Order of two Bloch levels at M in a hexagonal lattice with space group P6₃mc

A particle in the infinite continuum has H = −∇² + V, with

V = 0.1 C₁ + 0.1 C₂
C₁ = sin 2z
C₂ = [sin x − sin y − sin(x − y)] cos z

The coordinates are the phases bᵢ·r of the cell's reciprocal basis, so ∇² = ∂x² + ∂x∂y + ∂y² + 0.25∂z², with energies in units of ħ²b₁²/2m. Reciprocal vectors G = (h, j, l) have integer entries, and |G|² = h² + hj + j² + 0.25l².

At Bloch vector k = (1/2, 0, 0), sector A is even under (x, y, z) → (−x, −x + y, z + π) and (x, x − y, z). Sector B is odd under (−x, −x + y, z + π) and (−x, −y, z + π). Bound their lowest levels, E_A and E_B, and Δ = E_B − E_A.

Bounds are rounded outwards (lower ones down, upper ones up). Percentages, and bounds on Δ for this V, come from the printed numbers.

Term by term V ≥ −(0.1×1 + 0.1×3) = −0.4, and subdividing the cell proves V ≥ v = −0.313.

Sector A has symmetrized waves of kinetic energy 0.25, 0.5, 0.5, …, of which 14 are needed.

function | kinetic energy t | mean square
f₁ = cos(x/2) | 0.25 | 1/2
f₂ = sin(x/2) sin z | 0.5 | 1/4
f₃ = sin(x/2) cos z | 0.5 | 1/4
f₄ = cos(x/2 − y) | 0.75 | 1/2
f₅ = cos(x/2) cos 2z | 1.25 | 1/4
f₆ = cos(x/2) sin 2z | 1.25 | 1/4
f₇ = cos(3x/2 − y) + cos(x/2 + y) | 1.75 | 1
f₈ = cos(x/2 − y) cos 2z | 1.75 | 1/4
f₉ = sin(3x/2 − y) cos z + sin(x/2 + y) cos z | 2 | 1/2
f₁₀ = cos(3x/2) | 2.25 | 1/2
f₁₁ = sin(3x/2) cos z | 2.5 | 1/4
f₁₂ = sin(x/2) sin 3z | 2.5 | 1/4
f₁₃ = cos(3x/2 − y) cos 2z + cos(x/2 + y) cos 2z | 2.75 | 1/2
f₁₄ = cos(3x/2) cos 2z | 3.25 | 1/4

C₁f₁ = f₆
C₂f₁ = (1/2) f₃ − (1/2) f₉ + (1/2) f₁₁
Vf₁ = 0.05 f₃ + 0.1 f₆ − 0.05 f₉ + 0.05 f₁₁
C₁f₃ = (1/2) f₂ + (1/2) f₁₂
C₂f₃ = (1/4) f₁ − (1/2) f₄ + (1/4) f₅ + (1/4) f₇ − (1/2) f₈ − (1/4) f₁₀ + (1/4) f₁₃ − (1/4) f₁₄
Vf₃ = 0.025 f₁ + 0.05 f₂ − 0.05 f₄ + 0.025 f₅ + 0.025 f₇ − 0.05 f₈ − 0.025 f₁₀ + 0.05 f₁₂ + 0.025 f₁₃ − 0.025 f₁₄

So f₁ has energy θ = 0.25, and squared couplings (after normalization) w₃ = 0.05²/2 = 0.00125, w₆ = 0.1²/2 = 0.005, w₉ = 0.05² = 0.0025 and w₁₁ = 0.05²/2 = 0.00125. Orthogonal to f₁ and f₃, H ≥ t + v ≥ 0.5 − 0.313 = 0.187. So E = 0.1779 is a lower bound if the Schur complement of H − E on f₁ and f₃ is nonnegative. Each other function lowers that by at most the product of its couplings over t + v − E, which leaves 1/2 × [[a, b], [b, c]], with
a = 0.0721 − 0.005/0.7591 − 0.0025/1.5091 − 0.00125/2.0091 ≥ 0.06323
c = 0.16105 − 0.00125/0.0091 − 0.0025/0.2591 − 0.0003125/0.7591 − 0.0025/1.2591 − 0.000625/1.7591 − 0.00125/2.0091 − 0.000625/2.2591 − 0.0003125/2.7591 ≥ 0.01027
b = 0.025
As a > 0 and ac ≥ b², E_A ≥ 0.1779. From above, f₁ + u f₃ has energy (0.25 + 0.05 u + 0.25 u²)/(1 + 0.5 u²), and u = −0.2 gives E_A ≤ 0.2451.

Sector B starts at t = 0.25, 0.5, 0.5, …, of which 13 are needed.

function | t | mean square
g₁ = sin(x/2) | 0.25 | 1/2
g₂ = cos(x/2) cos z | 0.5 | 1/4
g₃ = cos(x/2 − y) cos z | 1 | 1/4
g₄ = cos(x/2 − y) sin z | 1 | 1/4
g₅ = sin(x/2) sin 2z | 1.25 | 1/4
g₆ = sin(x/2) cos 2z | 1.25 | 1/4
g₇ = sin(3x/2 − y) + sin(x/2 + y) | 1.75 | 1
g₈ = cos(3x/2 − y) cos z + cos(x/2 + y) cos z | 2 | 1/2
g₉ = cos(3x/2) cos z | 2.5 | 1/4
g₁₀ = sin(3x/2 − y) cos 2z + sin(x/2 + y) cos 2z | 2.75 | 1/2
g₁₁ = cos(x/2 − y) sin 3z | 3 | 1/4
g₁₂ = sin(3x/2 − 2y) − sin(x/2 − 2y) | 3.25 | 1
g₁₃ = sin(3x/2 − 2y) cos 2z − sin(x/2 − 2y) cos 2z | 4.25 | 1/2

C₁g₁ = g₅
C₂g₁ = (1/2) g₂ − g₃ + (1/2) g₈ − (1/2) g₉
Vg₁ = 0.05 g₂ − 0.1 g₃ + 0.1 g₅ + 0.05 g₈ − 0.05 g₉
C₁g₃ = (1/2) g₄ + (1/2) g₁₁
C₂g₃ = −(1/2) g₁ − (1/2) g₆ + (1/4) g₇ + (1/4) g₁₀ − (1/4) g₁₂ − (1/4) g₁₃
Vg₃ = −0.05 g₁ + 0.05 g₄ − 0.05 g₆ + 0.025 g₇ + 0.025 g₁₀ + 0.05 g₁₁ − 0.025 g₁₂ − 0.025 g₁₃

Here θ = 0.25, and w₂ = 0.05²/2 = 0.00125, w₃ = 0.1²/2 = 0.005, w₅ = 0.1²/2 = 0.005, w₈ = 0.05² = 0.0025 and w₉ = 0.05²/2 = 0.00125. Keeping g₁ and g₃, with E = 0.1682 below 0.5 − 0.313:
a = 0.0818 − 0.00125/0.0188 − 0.005/0.7688 − 0.0025/1.5188 − 0.00125/2.0188 ≥ 0.00654
c = 0.4159 − 0.00125/0.5188 − 0.00125/0.7688 − 0.00125/1.2688 − 0.000625/2.2688 − 0.00125/2.5188 − 0.00125/2.7688 − 0.000625/3.7688 ≥ 0.40949
b = −0.05
As a > 0 and ac ≥ b², E_B ≥ 0.1682. From above, g₁ + u g₃ has energy (0.25 − 0.1 u + 0.5 u²)/(1 + 0.5 u²), and u = 0.13 gives E_B ≤ 0.2434.

So far −0.0769 ≤ Δ ≤ 0.0655, which leaves the order open. Now let P project on a sector's n functions of least kinetic energy, listed above or not. Ritz's upper bound ignores the rest. Schur's lower bound keeps the couplings to them, but lowers V to −0.313 among them. Aronszajn's lowers W = V + 0.313 ≥ 0 to WP(PWP)⁻¹PW, and also bounds the second level, which Temple's inequality needs.

sector | n | Ritz (upper) | Schur | Aronszajn | Temple | (upper − best lower)/splitting | time
A | 1 | 0.250 | 0.169 | 0.173 | no bound | 1228% | 4 ms
A | 3 | 0.2450 | 0.2347 | 0.2351 | 0.1847 | 158% | 5 ms
A | 9 | 0.2397 | 0.2371 | 0.2372 | 0.2196 | 40% | 5 ms
A | 21 | 0.237572 | 0.237559 | 0.237559 | 0.237344 | 0.21% | 6 ms
A | 50 | 0.23756060 | 0.23756055 | 0.23756055 | 0.23755922 | 0.00080% | 11 ms
B | 1 | 0.250 | 0.167 | 0.172 | no bound | 1244% | 4 ms
B | 3 | 0.245 | 0.224 | 0.226 | 0.177 | 303% | 6 ms
B | 7 | 0.2335 | 0.2308 | 0.2309 | 0.2143 | 41% | 5 ms
B | 17 | 0.231340 | 0.231283 | 0.231284 | 0.230595 | 0.89% | 5 ms
B | 40 | 0.23128913 | 0.23128858 | 0.23128858 | 0.23127543 | 0.0088% | 9 ms
B | 89 | 0.23128862 | 0.23128861 | 0.23128861 | 0.23128860 | 0.00016% | 20 ms

Hence −0.00627199 ≤ Δ ≤ −0.00627193, and B is lower. Among all the levels at this k (uncertified), E_A is band 2 and E_B is band 1.

First-order perturbation theory gives Δ = 0, missing the splitting. Second order gives 0.25 − 0.00125/0.25 − 0.005/1 − 0.0025/1.75 − 0.00125/2.25 ≈ 0.2380159 for A, which is provably too high, by about 7.3% of |Δ|. For B it gives 0.25 − 0.00125/0.25 − 0.005/0.75 − 0.005/1 − 0.0025/1.75 − 0.00125/2.25 ≈ 0.2313492, which is provably too high, by about 0.97% of |Δ|.

With λV in place of V, the two unrounded second-order sums predict Δ ≈ −0.006667 λ².

λ | predicted | certified Δ
−1 | −0.00667 | [−0.00628, −0.00627]
0.25 | −0.000417 | [−0.000416, −0.000415]
0.5 | −0.00167 | [−0.00165, −0.00164]
1 | −0.00667 | [−0.00628, −0.00627]
2 | −0.0267 | [−0.0196, −0.0195]
4 | −0.107 | [−0.0233, −0.0232]